Barta bounds for the 3dπ level of BBe⁸⁺ at R = 3

An electron in ℝ³ has H = −½Δ − 5/r_A − 4/r_B in atomic units, with A and B fixed 3 apart. With ξ = (r_A+r_B)/3 and η = (r_B−r_A)/3, 3dπ is ρe^(iφ)f(ξ)g(η), in cylindrical ρ and φ, where f has no node and g has one node. We enclose its energy E without any integral.

Bounds are rounded outwards (lower ones down, upper ones up). Gaps come from the printed bounds.

For E = −(2/9)p², 2r_Ar_B(H−E) acts on fg as the sum of
X = −(ξ²−1)∂² − 4ξ∂ + p²(ξ²−1) − 27ξ and Y = −(1−η²)∂² + 4η∂ + p²(1−η²) − 3η.
X's lowest eigenvalue α and Y's second β grow with p and cancel at 3dπ, so α + β ≥ 0 at some p proves E ≥ −(2/9)p². Barta's inequality, applied between the nodes, keeps them within the ranges of Xf/f and Yg/g for trial functions with the right numbers of nodes. These ratios have poles unless Xf and Yg vanish at the nodes.

From below, take p = 4.08, t = (ξ−1)/(ξ+1) in [0,1), and f = (ξ+1)^(1.31) e^(−4.08ξ)h(t). Then Xf/f has the term (8.16×3.31 − 27)ξ ≥ 0.0096, and the rest is −13.3096 − 3.0261t − [t(1−t)²h″ + (2 − 15.7t − 2.62t²)h′]/h. Put h = exp(∫v dt) with v = 0.19. That makes the rest
−13.6896 − 0.0792t + 0.57t² − 0.0361t³,
whose turning and end values are −13.6896 at t = 0, −13.6924 at 0.07 and −13.2349 at 1. Adding the ξ term's 0.0096, α ≥ −13.683.
Put g = (η−0.5)exp(∫v dη) with v = ℓ + (η−0.5)(2.55 − 0.25η − 0.56η²), where ℓ ≈ 1.3333 has the least degree that makes Yg vanish at 0.5. Then Yg/g = 16.6464 − 3η − 16.6464η² − (1−η²)(2.6784 + 0.3721η + 5.4791η² + 0.0952η³ − 2.9951η⁴ − 0.0336η⁵ + 0.3136η⁶) + 4η(0.0583 + 2.675η + 0.03η² − 0.56η³) − (−0.2333 − 3.1667η − 6.22η² + 0.5η³ + 1.12η⁴), the last bracket coming from differentiating the factor (η−0.5). That is
14.2013 + 0.0279η − 2.5271η² − 0.1031η³ + 5.1142η⁴ + 0.1288η⁵ − 3.3087η⁶ − 0.0336η⁷ + 0.3136η⁸,
whose turning and end values are 13.7733 at η = −1, 13.8790 at −0.88, 13.8011 at −0.62, 14.2014 at 0.01, 13.8079 at 0.62, 13.8967 at 0.89 and 13.8133 at 1. So β ≥ 13.773, α + β ≥ 0.09, and E ≥ −(2/9)(4.08)² ≥ −3.700. Here and below, coefficients are shown rounded, but each step and value uses the exact ones.

From above, take p = 4.045, and f = (ξ+1)^(1.33) e^(−4.045ξ)h(t). Then Xf/f has the term (8.09×3.33 − 27)ξ ≤ −0.0603, and the rest is −13.4197 − 3.0989t − [t(1−t)²h″ + (2 − 15.52t − 2.66t²)h′]/h. Put h = exp(∫v dt) with v = 0.17. That makes the rest
−13.7597 − 0.4894t + 0.51t² − 0.0289t³,
whose turning and end values are −13.7597 at t = 0, −13.8805 at 0.50 and −13.7680 at 1. Adding the ξ term's −0.0603, α ≤ −13.820.
Put g = (η−0.48)exp(∫v dη) with v = ℓ + (η−0.48)(2.59 − 0.12η − 0.55η²), where ℓ ≈ 1.2474 has the least degree that makes Yg vanish at 0.48. Then Yg/g = 16.3620 − 3η − 16.3620η² − (1−η²)(2.6476 + 0.3102η + 5.3610η² + 0.7579η³ − 2.8916η⁴ − 0.1584η⁵ + 0.3025η⁶) + 4η(0.0042 + 2.6476η + 0.144η² − 0.55η³) − (−0.0175 − 2.7348η − 6.28η² + 0.24η³ + 1.1η⁴)
= 13.7319 − 0.5586η − 2.2050η² − 0.1116η³ + 4.9526η⁴ + 0.9163η⁵ − 3.1941η⁶ − 0.1584η⁷ + 0.3025η⁸,
whose turning and end values are 13.5003 at η = −1, 13.7998 at −0.80, 13.7066 at −0.48, 13.7690 at −0.14, 13.1432 at 0.59 and 13.6755 at 1. So β ≤ 13.800, α + β ≤ −0.02, and E ≤ −(2/9)(4.045)² ≤ −3.636.

At p = 4.08, α's floor −13.683 becomes −16.33 without the coefficient 0.19. At p = 4.08, β's floor 13.773 becomes 12.61 with the node 0.5 at 0.45, 13.16 with the node 0.5 at 0.55, −1.53 without the coefficient 2.55, 12.27 without the coefficient −0.25 and 13.03 without the coefficient −0.56. Without (ξ+1)^(1.31), Xf/f would fall like −10.68ξ and give no bound.

Tuning p, the nodes and the polynomials in the two exponents, of the listed degrees in t and η, gives these bounds on E. It starts from a fit to the finite-difference results below. The slack is how far the floors lie under α and β at the true p.
degrees | lower | upper | gap/(−E) | slack under α, β | time
0, 1 | −7.80 | −2.77 | 137% | 3, 10 | 30 ms
0, 2 | −4.14 | −3.47 | 18% | 3, 0.4 | 0.1 s
1, 3 | −3.73 | −3.61 | 3.3% | 0.003, 0.3 | 0.1 s
1, 4 | −3.679 | −3.644 | 0.96% | 0.003, 0.08 | 0.1 s
2, 5 | −3.6703 | −3.6603 | 0.27% | 0.0004, 0.04 | 90 ms
3, 7 | −3.6639 | −3.6626 | 0.035% | 1×10⁻⁶, 0.003 | 90 ms
4, 9 | −3.66343 | −3.66328 | 0.0041% | <10⁻⁶, 0.0004 | 0.1 s

Finite differences, uncertified, give E ≈ −3.66336 and α = −β ≈ −13.80, with g vanishing at η ≈ 0.499.